A lower bound worked in full for HSiN⁺ with N–Si–H at 90°, (3e, 3o)

The model geometry is linear, with these bond lengths in Å: Si–N 1.63; Si–H 1.49. From there the angle N–Si–H is set to 90°. H is the Coulomb Hamiltonian of 3 electrons in the 3 natural orbitals of a ²A′ CASSCF/cc-pVDZ solution, with 9 inner orbitals (8 a′, 1 a″) kept full.

Orbitals (Cs labels; main atomic weights):
1 (a″): π(Si–N); N 2p 77%, Si 3p 22%
2 (a′): on N; N 2p 82%, Si 3p 9%
3 (a″): π*(Si–N); Si 3p 64%, N 2p 22%, non-valence 14%

With E_pq = Σ_σ a†_pσ a_qσ, and leaving out the constant energy of the nuclei and inner orbitals, H = Σ h_pq E_pq + ½ Σ (pq|rs)(E_pq E_rs − δ_qr E_ps). The integrals below, rounded to whole millihartrees (mEh), define this finite model, whose lower bounds say nothing about the continuum. Those not related to them by permutation symmetry are zero.
h₁₁ = −1760, h₂₂ = −1843, h₃₃ = −1228, h₁₃ = 312
(11|11) = 542, (22|22) = 628, (33|33) = 449, (11|22) = 521, (11|33) = 467, (22|33) = 453
(12|12) = 27, (13|13) = 141, (23|23) = 19
(11|13) = −146, (12|23) = −16, (13|22) = −163, (13|33) = −89

Enclose its lowest doublet energy E by a trial state and a certificate short enough to check.

Energy bounds are rounded outwards (lower ones down, upper ones up), and floors on eigenvalues and the certificate's constant are rounded down. Gaps come from the printed energies.

The determinant Φ with occupations |210⟩ has E₀ = 2h₁₁ + h₂₂ + (11|11) + 2(11|22) − (12|12) = −3806. These orthogonal functions have its spin:
E₃₁²Φ/2, with coupling to Φ (13|13) = 141, lies −2h₁₁ + 2h₃₃ − (11|11) + (33|33) − 2(11|22) + 2(22|33) + (12|12) − (23|23) = 843 above it
E₃₂E₂₁Φ, with squared norm 2 and coupling to Φ h₁₃ + (11|13) + (12|23) + (13|22) = −13
On Φ and these, H − E₀ has the lower triangle [0; 141, 843; −13, 92, 702]. The coefficients 1, −0.17, 0.04 give E ≤ −3806 − 24.7453/1.0321 ≤ −3829.97. Full CI, which is numerically exact, gives E ≤ −3830.529, so the correlation energy E₀ − E is 24.529 mEh.

On 3 electrons, H is a sum over pairs of K = (h + h′)/2 + v, where h and h′ act on the pair's two electrons and v is their repulsion. A doublet has on average 1.5 singlet and 1.5 triplet pairs. Each costs at least K's lowest eigenvalue for its spin (the D condition). The normalized pair 11 has 2×(−1760)/2 + 542 = −1218.0, and 12 has (−1760 − 1843)/2 + 521 ± 27. Here are K's blocks, as rounded lower triangles, each with a floor on its eigenvalues that was proved by exact elimination.
Singlet 11, 13, 22, 33: [−1218.0; 14.1, −886.0; 27.0, −22.6, −1215.0; 141.0, 94.8, 19.0, −779.0] ≥ −1267.7
Singlet 12, 23: [−1253.5; −23.0, −1063.5] ≥ −1256.3
Triplet 12, 23: [−1307.5; −9.0, −1101.5] ≥ −1307.9
Triplet 13: −1168.0
So E ≥ −1.5×1267.7 − 1.5×1307.9 = −3863.4, a gap of 134% of the correlation energy.

Holes give the Q condition. The full shell has the Fock elements F₁₁ = −1760 + 542 + 2×521 − 27 + 2×467 − 141 = 590, F₂₂ = −1843 + 628 + 2×521 − 27 + 2×453 − 19 = 687, F₃₃ = −1228 + 449 + 2×467 − 141 + 2×453 − 19 = 901 and F₁₃ = −233, and the energy tr(h + F) = −2653. Its 3 holes have −F for h and the same repulsion, and form 1.5 singlet and 1.5 triplet pairs.
Singlet 11, 13, 22, 33: [−48.0; −41.7, −137.5; 27.0, −22.6, −59.0; 141.0, 38.9, 19.0, −452.0] ≥ −503.5
Singlet 12, 23: [−90.5; −62.5, −322.0] ≥ −337.8
Triplet 12, 23: [−144.5; 30.5, −360.0] ≥ −364.3
Triplet 13: −419.5
So E ≥ −2653 − 1.5×503.5 − 1.5×419.5 = −4037.5, a gap of 844%.

Subtracting squares first does better. Let γ_pq = ⟨E_pq⟩ and Γ_pq,rs = Σ_στ ⟨a†_pσ a†_qτ a_sτ a_rσ⟩ = Γ_qp,sr = Γ_rs,pq in a real state, so that ⟨H⟩ = Σ h_pq γ_pq + ½ Σ (pr|qs) Γ_pq,rs. ‖B‖² is ⟨B†B⟩ summed over any spin components, P†_pq = a†_p↑a†_q↓ + a†_q↑a†_p↓ (one term if p = q), and σ_pq = a†_p σ a_q with Pauli's matrices.
s₁ = ‖σ₁₃ − 0.16σ₃₁ + 0.07σ₂₂‖² = 0.0768γ₁₁ + 0.0147γ₂₂ + 3γ₃₃ − 2.0512Γ₁₃,₁₃ − 1.0256Γ₁₃,₃₁ − 0.0147Γ₂₂,₂₂ + 0.96Γ₁₁,₃₃ − 0.2352Γ₁₂,₂₃ − 0.1176Γ₁₂,₃₂
s₂ = ‖P†₂₂ + 0.3P†₁₁ + 0.06P†₃₃‖² = 1.0936 − 0.09γ₁₁ − γ₂₂ − 0.0036γ₃₃ + 0.045Γ₁₁,₁₁ + 0.5Γ₂₂,₂₂ + 0.0018Γ₃₃,₃₃ + 0.3Γ₁₁,₂₂ + 0.018Γ₁₁,₃₃ + 0.06Γ₂₂,₃₃
s₃ = ‖P†₁₂‖² = 2 − γ₁₁ − γ₂₂ + Γ₁₂,₁₂ + Γ₁₂,₂₁

In ⟨H⟩ − 132.7s₁ − 72.5s₂ − 5.7s₃, these coefficients change:
constant: −1.0936×72.5 − 2×5.7 ≥ −90.69
γ₁₁: −1760 − 0.0768×132.7 + 0.09×72.5 + 5.7 ≈ −1757.97
γ₂₂: −1843 − 0.0147×132.7 + 72.5 + 5.7 ≈ −1766.75
γ₃₃: −1228 − 3×132.7 + 0.0036×72.5 ≈ −1625.84
Γ₁₁,₁₁: 271 − 0.045×72.5 ≈ 267.74
Γ₁₂,₁₂: 521 − 5.7 = 515.3
Γ₁₂,₂₁: 27 − 5.7 = 21.3
Γ₁₃,₁₃: 467 + 2.0512×132.7 ≈ 739.19
Γ₁₃,₃₁: 141 + 1.0256×132.7 ≈ 277.1
Γ₂₂,₂₂: 314 + 0.0147×132.7 − 0.5×72.5 ≈ 279.7
Γ₃₃,₃₃: 224.5 − 0.0018×72.5 ≈ 224.37
Γ₁₁,₂₂: 27 − 0.3×72.5 = 5.25
Γ₁₁,₃₃: 141 − 0.96×132.7 − 0.018×72.5 ≈ 12.3
Γ₁₂,₂₃: −32 + 0.2352×132.7 ≈ −0.79
Γ₁₂,₃₂: −326 + 0.1176×132.7 ≈ −310.39
Γ₂₂,₃₃: 19 − 0.06×72.5 = 14.65
Sharing each, unrounded, among its equal moments gives new integrals, and a new K.
Singlet 11, 13, 22, 33: [−1222.49; 14.14, −675.61; 5.25, −22.63, −1207.35; 12.30, 94.75, 14.65, −1177.10] ≥ −1225.87
Singlet 12, 23: [−1225.76; 0.41, −1224.29] ≥ −1225.87
Triplet 12, 23: [−1268.36; −1.20, −1262.29] ≥ −1268.59
Triplet 13: at least −1229.81
So E ≥ −90.69 − 1.5×1225.87 − 1.5×1268.59 = −3832.38, a gap of 7.5%, and with the short trial state −3832.38 ≤ E ≤ −3829.97.

What each square buys, with the weights optimized afresh each time:
square | E ≥ with those up to it | E ≥ with all but it
s₁ | −3852.1 | −3851.1
s₂ | −3837.0 | −3852.1
s₃ | −3832.4 | −3837.0

A semidefinite program over all squares of aa, a†a† and a†a (DQG) certifies −3831.053 (a gap of 2.1%, in 0.01 s). Adding T1 and T2′, the sums of two squares of cubic operators whose three-electron terms cancel, gives −3830.530 (exact but for rounding).